Onsager's bound for Rf

In atomic units and in the continuum, 104 electrons around a fixed charge 104 have H = Σ (pᵢ²/2 − 104/rᵢ) + Σ 1/rᵢⱼ, with 5356 pairs. Bound the lowest energy E.

Final and intermediate bounds are rounded outwards (lower ones down, upper ones up), with their coefficients rounded in the safe direction. Gaps and percentages come from the printed numbers.

1. Bare shells. The repulsion is positive and can be dropped. The levels −5408/n², with 2n² places each, fill as 2, 8, 18, 32, 44, so E ≥ −5408·(2 + 8/4 + 18/9 + 32/16 + 44/25) ≥ −52790.

2. Screened shells. Let v = δ/(e^(δr) − 1). Lowering the centrifugal 1/r² to v² + δv makes −104v solvable (Eckart), with levels −(104/n − nδ/2)²/2 for all ℓ < n. Once n²δ ≥ 208 a level counts as 0, which is higher. Their filled sum is at least
S = −(104 − δ/2)² − 4(52 − δ)² − 9(104/3 − 3δ/2)² − 16(26 − 2δ)² − 22(20.8 − 5δ/2)² = −52782.08 + 5408δ − 226δ².
A cloud with potential Q(1/r − v) turns p²/2 − 104/r into Q/104 of the screened operator plus 1 − Q/104 of the bare one, and each is filled separately.

3. One kernel for everything. The kernel w = 1/r − v has a positive Fourier transform (Mathieu's inequality), and w(0) = δ/2. So the w-energy of 104 unit charges and a central −Q, self-energies included, isn't negative: Σ 1/rᵢⱼ ≥ QΣ w(rᵢ) − (104 + Q²)δ/4. Here and below, the rows show the best Q from a scan of integers, and a few others.
Q = 52: E ≥ (1/2)S − (1/2)·52790 − (104/4 + 2704/4)δ ≥ −52790 + 2002δ − 113δ², at least −43930 for δ = 8.9.
Q = 70: E ≥ (35/52)S − (17/52)·52790 − (104/4 + 4900/4)δ ≥ −52790 + 2389δ − 152.2δ², at least −43420 for δ = 7.8.
Q = 104: E ≥ S − (104/4 + 10816/4)δ ≥ −52790 + 2678δ − 226δ², at least −44860 for δ = 5.9.

4. Onsager's inequality. The kernel (1 − e^(−μr))/r < 1/r is positive definite, and completing its square about a potential u(r)/r with u(0) = 0 gives Σ 1/rᵢⱼ ≥ Σ u(rᵢ)/rᵢ − ½∫(u′² + u″²/μ²)dr − 52μ. For u = Q(1 − rv) the integral term is Q²(δ + δ³/(5μ²))(15 − π²)/36, and (15 − π²)/36 < 1/7. The best μ/δ is near (Q²/910)^(1/3).
Q = 52, μ = 1.4δ: E ≥ (1/2)S − (1/2)·52790 − (2704/7 + 2704/(35·1.4²) + 104·1.4/2)δ ≥ −52790 + 2205δ − 113δ², at least −42040 for δ = 9.8.
Q = 78, μ = 1.9δ: E ≥ (3/4)S − (1/4)·52790 − (6084/7 + 6084/(35·1.9²) + 104·1.9/2)δ ≥ −52790 + 3039δ − 169.5δ², at least −39170 for δ = 9.
Q = 104, μ = 2.3δ: E ≥ S − (10816/7 + 10816/(35·2.3²) + 104·2.3/2)δ ≥ −52790 + 3684δ − 226δ², at least −37780 for δ = 8.2.

5. A trial state. For this bound, take the filling 1s² 2p⁶ 2s² 3d¹⁰ 3s² 3p⁶ 4f¹⁴ 4s² 4p⁶ 4d¹⁰ 5g¹⁸ 5s² 5p⁶ 5d¹⁰ 5f⁸, which needn't be the atom's own. Average over determinants and drop exchange. By Newton's theorem each pair repels by at most ⟨1/r⟩ of its later member, so each subshell sees a point charge Z* and can be hydrogenic. Within a nodeless one there is a further factor 1 − C(4n, 2n)/16ⁿ, at most 5/8 for 1s, 0.73 for 2p, 0.78 for 3d, 0.81 for 4f and 0.83 for 5g. Some combination of hydrogenic 4f and 5f is orthogonal to the 4f already chosen, and serves as 5f with energy at most −Z*²/50; likewise for 2s, 3s, 3p, 4s, 4p, 4d, 5s, 5p and 5d.
1s²: Z* = 104 − 5/16 = 103.6875, energy −2·103.6875²/2 ≤ −10751
2p⁶: Z* = 104 − 2 − 2.5·0.73 = 100.175, energy −6·100.175²/8 ≤ −7526
2s²: Z* = 104 − 8 − 0.5 = 95.5, energy −2·95.5²/8 ≤ −2280
3d¹⁰: Z* = 104 − 10 − 4.5·0.78 = 90.49, energy −10·90.49²/18 ≤ −4549
3s²: Z* = 104 − 20 − 0.5 = 83.5, energy −2·83.5²/18 ≤ −774
3p⁶: Z* = 104 − 22 − 2.5 = 79.5, energy −6·79.5²/18 ≤ −2106
4f¹⁴: Z* = 104 − 28 − 6.5·0.81 = 70.735, energy −14·70.735²/32 ≤ −2189
4s²: Z* = 104 − 42 − 0.5 = 61.5, energy −2·61.5²/32 ≤ −236
4p⁶: Z* = 104 − 44 − 2.5 = 57.5, energy −6·57.5²/32 ≤ −619
4d¹⁰: Z* = 104 − 50 − 4.5 = 49.5, energy −10·49.5²/32 ≤ −765
5g¹⁸: Z* = 104 − 60 − 8.5·0.83 = 36.945, energy −18·36.945²/50 ≤ −491
5s²: Z* = 104 − 78 − 0.5 = 25.5, energy −2·25.5²/50 ≤ −26
5p⁶: Z* = 104 − 80 − 2.5 = 21.5, energy −6·21.5²/50 ≤ −55
5d¹⁰: Z* = 104 − 86 − 4.5 = 13.5, energy −10·13.5²/50 ≤ −36
5f⁸: Z* = 104 − 96 − 3.5 = 4.5, energy −8·4.5²/50 ≤ −3.2
The sum is −32406.2, and rounding up, E ≤ −32400.

Result: −37780 ≤ E ≤ −32400. Relative to the trial state's total binding, 32400, the gaps are 62.9% (no repulsion), 34.0% (Onsager, one kernel) and 16.6% (Onsager). Screening with Q = 104 closes 73.6% of the first gap.

Uncertified slack: at Q = 104 and δ = 8.2 the true one-particle levels are 1s² −4990, 2s² −959, 2p⁶ −954, 3s² −250, 3p⁶ −245, 3d¹⁰ −234, 4s² −46, 4p⁶ −42, 4d¹⁰ −33, 4f¹⁴ −18, 5s² −0.045, with 42 left near zero. They sum to about −22858, against S ≈ −23633, so step 2 loses 775. A numerical mean field with exchange gives −34337, which is 1937 below the trial bound. That leaves 2668 of the gap 5380 to Onsager's step and that estimate's own error.

Second case. Onsager's bound for Mt⁵⁺. 104 electrons around a fixed charge 109 have H = Σ (pᵢ²/2 − 109/rᵢ) + Σ 1/rᵢⱼ, with 5356 pairs.

1. Bare shells. The levels −11881/(2n²), with 2n² places each, fill as 2, 8, 18, 32, 44, so E ≥ −(11881/2)·(2 + 8/4 + 18/9 + 32/16 + 44/25) ≥ −57980.

2. Screened shells. Their filled sum is at least
S = −(109 − δ/2)² − 4(109/2 − δ)² − 9(109/3 − 3δ/2)² − 16(109/4 − 2δ)² − 22(21.8 − 5δ/2)² = −57979.28 + 5668δ − 226δ².

3. Onsager's inequality. The kernel (1 − e^(−μr))/r < 1/r is positive definite, and completing its square about a potential u(r)/r with u(0) = 0 gives Σ 1/rᵢⱼ ≥ Σ u(rᵢ)/rᵢ − ½∫(u′² + u″²/μ²)dr − 52μ. The best μ/δ is near (Q²/910)^(1/3).
Q = 52, μ = 1.4δ: E ≥ (52/109)S − (57/109)·57980 − (2704/7 + 2704/(35·1.4²) + 104·1.4/2)δ ≥ −57980 + 2205δ − 107.9δ², at least −46720 for δ = 10.
Q = 78, μ = 1.9δ: E ≥ (78/109)S − (31/109)·57980 − (6084/7 + 6084/(35·1.9²) + 104·1.9/2)δ ≥ −57980 + 3039δ − 161.8δ², at least −43720 for δ = 9.4.
Q = 104, μ = 2.3δ: E ≥ (104/109)S − (5/109)·57980 − (10816/7 + 10816/(35·2.3²) + 104·2.3/2)δ ≥ −57980 + 3684δ − 215.7δ², at least −42260 for δ = 8.5.
Q = 109, μ = 2.4δ: E ≥ S − (11881/7 + 11881/(35·2.4²) + 104·2.4/2)δ ≥ −57980 + 3786δ − 226δ², at least −42130 for δ = 8.4.

4. A trial state.
1s²: Z* = 109 − 5/16 = 108.6875, energy −2·108.6875²/2 ≤ −11812
2p⁶: Z* = 109 − 2 − 2.5·0.73 = 105.175, energy −6·105.175²/8 ≤ −8296
2s²: Z* = 109 − 8 − 0.5 = 100.5, energy −2·100.5²/8 ≤ −2525
3d¹⁰: Z* = 109 − 10 − 4.5·0.78 = 95.49, energy −10·95.49²/18 ≤ −5065
3s²: Z* = 109 − 20 − 0.5 = 88.5, energy −2·88.5²/18 ≤ −870
3p⁶: Z* = 109 − 22 − 2.5 = 84.5, energy −6·84.5²/18 ≤ −2380
4f¹⁴: Z* = 109 − 28 − 6.5·0.81 = 75.735, energy −14·75.735²/32 ≤ −2509
4s²: Z* = 109 − 42 − 0.5 = 66.5, energy −2·66.5²/32 ≤ −276
4p⁶: Z* = 109 − 44 − 2.5 = 62.5, energy −6·62.5²/32 ≤ −732
4d¹⁰: Z* = 109 − 50 − 4.5 = 54.5, energy −10·54.5²/32 ≤ −928
5g¹⁸: Z* = 109 − 60 − 8.5·0.83 = 41.945, energy −18·41.945²/50 ≤ −633
5s²: Z* = 109 − 78 − 0.5 = 30.5, energy −2·30.5²/50 ≤ −37
5p⁶: Z* = 109 − 80 − 2.5 = 26.5, energy −6·26.5²/50 ≤ −84
5d¹⁰: Z* = 109 − 86 − 4.5 = 18.5, energy −10·18.5²/50 ≤ −68
5f⁸: Z* = 109 − 96 − 3.5 = 9.5, energy −8·9.5²/50 ≤ −14
The sum is −36229, and rounding up, E ≤ −36220.

Result: −42130 ≤ E ≤ −36220. Relative to the trial state's total binding, 36220, the gaps are 60.1% (no repulsion) and 16.3% (Onsager). Screening with Q = 109 closes 72.8% of the first gap.

Uncertified slack: at Q = 109 and δ = 8.4 the true one-particle levels are 1s² −5492, 2s² −1063, 2p⁶ −1057, 3s² −282, 3p⁶ −276, 3d¹⁰ −265, 4s² −55, 4p⁶ −50, 4d¹⁰ −40, 4f¹⁴ −24, 5s² −0.32, with 42 left near zero. They sum to about −25469, against S ≈ −26315, so step 2 loses 846. A numerical mean field with exchange gives −38378, which is 2158 below the trial bound. That leaves 2906 of the gap 5910 to Onsager's step and that estimate's own error.